Replacing the long-range repulsion in a C₁₂H₁₂ hydrocarbon with one hexagon by a short-range lower bound

The molecule is C₁₂H₁₂, with the SMILES C=CC=CC(=C)c1ccccc1. Its 12 carbons, numbered in that order, have one π orbital each, and the 12 bonds are 1–2–3–4–5–6, 7–8–9–10–11–12, 5–7 and 7–12. The Hamiltonian is H = −Σ tᵢⱼhᵢⱼ + U Σ nᵢ↑nᵢ↓ + Σ Vᵢⱼ(nᵢ − 1)(nⱼ − 1), where hᵢⱼ = Σσ (c†ᵢσ cⱼσ + h.c.) hops along a bond. The hopping tᵢⱼ is 2.6 eV on 1–2, 3–4 and 5–6, 2.2 eV on 2–3, 4–5 and 5–7, and 2.4 eV on the other bonds, with U = 11.26 eV. The geometry is idealized as flat, with bonds of 1.4 Å, regular rings, radial bonds from the rings and 120° angles in the chains; 1–2–3–4, 2–3–4–5, 3–4–5–7 and 4–5–7–8 are trans. The last sum has each pair of atoms once. At r Å apart, Vᵢⱼ is Ohno's form U/√(1 + (Ur/14.4)²) rounded to 0.01 eV, which at the shortest distances gives 7.59 eV at 1.40 Å, 5.25 eV at 2.425 Å and 4.68 eV at 2.80 Å.

E₀ is the lowest energy of this finite Pariser–Parr–Pople model with 12 π electrons. How much of the repulsion can a short-range model keep, while staying below it as an operator?

Bounds are rounded outwards (lower ones down, upper ones up), and the uniform repulsion W is rounded down. Errors come from the printed numbers.

Up to one-body terms the repulsion is ½Σᵢⱼ Vᵢⱼnᵢnⱼ, with Vᵢᵢ = U. Some of its rows are:
atom 1: 11.26, 7.59, 5.25, 3.67, 2.87, 2.77, 2.31, 1.95, 1.67, 1.63, 1.82, 2.20
atom 2: 7.59, 11.26, 7.59, 5.25, 3.67, 3.28, 2.87, 2.31, 1.95, 1.92, 2.20, 2.77
atom 3: 5.25, 7.59, 11.26, 7.59, 5.25, 4.68, 3.67, 2.87, 2.31, 2.20, 2.51, 3.28
atom 4: 3.67, 5.25, 7.59, 11.26, 7.59, 5.25, 5.25, 3.67, 2.87, 2.77, 3.28, 4.68
atom 5: 2.87, 3.67, 5.25, 7.59, 11.26, 7.59, 7.59, 5.25, 3.67, 3.28, 3.67, 5.25
atom 6: 2.77, 3.28, 4.68, 5.25, 7.59, 11.26, 5.25, 4.68, 3.28, 2.77, 2.87, 3.67

Put xᵢ = nᵢ − 1, so that Σxᵢ = 0; all eigenvalues below are on such neutral vectors. If V − W is positive semidefinite on them, dropping ½x·(V − W)x can only lower the energy. This is Onsager's argument, and it leaves the repulsion W and a one-body potential. The simpler model's ground state, tried in the full H, also gives an upper bound. A uniform on-site W can be as large as V's least eigenvalue, 1.691 eV, whose charge pattern is (0.01, −0.03, 0.11, −0.24, 0.44, −0.17, −0.55, 0.34, −0.24, 0.23, −0.25, 0.35). With W = 1.69 eV, the dropped term's mean in H's numerical ground state is spread over V's eigenvectors as follows.

eigenvalue v | ⟨x²⟩ along it | ½(v − 1.69)⟨x²⟩
1.691 | 0.8234 | 0.0004
2.181 | 0.7371 | 0.181
2.595 | 0.6001 | 0.272
3.032 | 0.5417 | 0.363
3.246 | 0.5427 | 0.422
4.192 | 0.5300 | 0.663
6.434 | 0.2382 | 0.565
7.309 | 0.2007 | 0.564
9.217 | 0.2164 | 0.814
13.672 | 0.1104 | 0.661
22.432 | 0.0238 | 0.247

A small semidefinite program then chooses, for each of three ranges, a W that is positive semidefinite on neutral vectors and makes that mean nearly least, and V − W ⪰ 0 is checked exactly after rounding. The longest-ranged W is not shown. The table has each entry where some W isn't 0.

atom or pair | V | W on-site | W up to one bond
1 | 11.26 | 6.31 | 6.24
2 | 11.26 | 0.07 | 4.51
3 | 11.26 | 2.86 | 3.76
4 | 11.26 | 1.91 | 3.64
5 | 11.26 | 0.78 | 3.81
6 | 11.26 | 3.61 | 4.79
7 | 11.26 | 0.54 | 3.03
8 | 11.26 | 2.46 | 5.08
9 | 11.26 | 1.24 | 5.05
10 | 11.26 | 2.61 | 4.04
11 | 11.26 | 1.18 | 5.92
12 | 11.26 | 2.59 | 4.05
1–2 | 7.59 | 0 | 2.00
2–3 | 7.59 | 0 | 0.92
3–4 | 7.59 | 0 | 0.75
4–5 | 7.59 | 0 | 1.15
5–6 | 7.59 | 0 | 0.98
5–7 | 7.59 | 0 | 1.02
7–8 | 7.59 | 0 | 1.26
7–12 | 7.59 | 0 | 0.65
8–9 | 7.59 | 0 | 2.12
9–10 | 7.59 | 0 | 1.38
10–11 | 7.59 | 0 | 1.79
11–12 | 7.59 | 0 | 2.15

Each interacting model's energy is certified by Barta's inequality in Lieb's cone of spin-reflection-positive states, in about 5.9 s. The best determinant found gives −25.338 eV, which is 1.766 eV above the last row's upper bound. Errors are measured from that bound, as shares of this correlation energy.

W | largest eigenvalue of V − W | dropped term's mean in H's state | Σ⟨nᵢ↑nᵢ↓⟩ in the simpler model | E₀ ≥ | E₀ ≤ | lower bound's error
none (Hartree) | 22.43 | 8.610 | 3.00 | −37.417 | −25.184 | 584%
uniform on-site | 20.74 | 4.752 | 2.67 | −32.623 | −26.142 | 313%
on-site | 20.26 | 3.813 | 2.55 | −31.526 | −26.318 | 250%
up to one bond | 15.25 | 1.581 | 2.41 | −28.822 | −26.944 | 97%
up to two bonds | 10.43 | 0.679 | 2.34 | −27.827 | −27.055 | 41%
all of V | 0.00 | 0.000 | 2.28 | −27.105 | −27.104 | –

Cutting V off in the fluctuations x, while keeping the one-body potential, isn't safe. Taking U alone or U and the bonds' Vᵢⱼ as W leaves least eigenvalues of −9.57 and −11.14 eV in V − W, and gives energies of about −15.406 and −35.328 eV, the first of which is above E₀.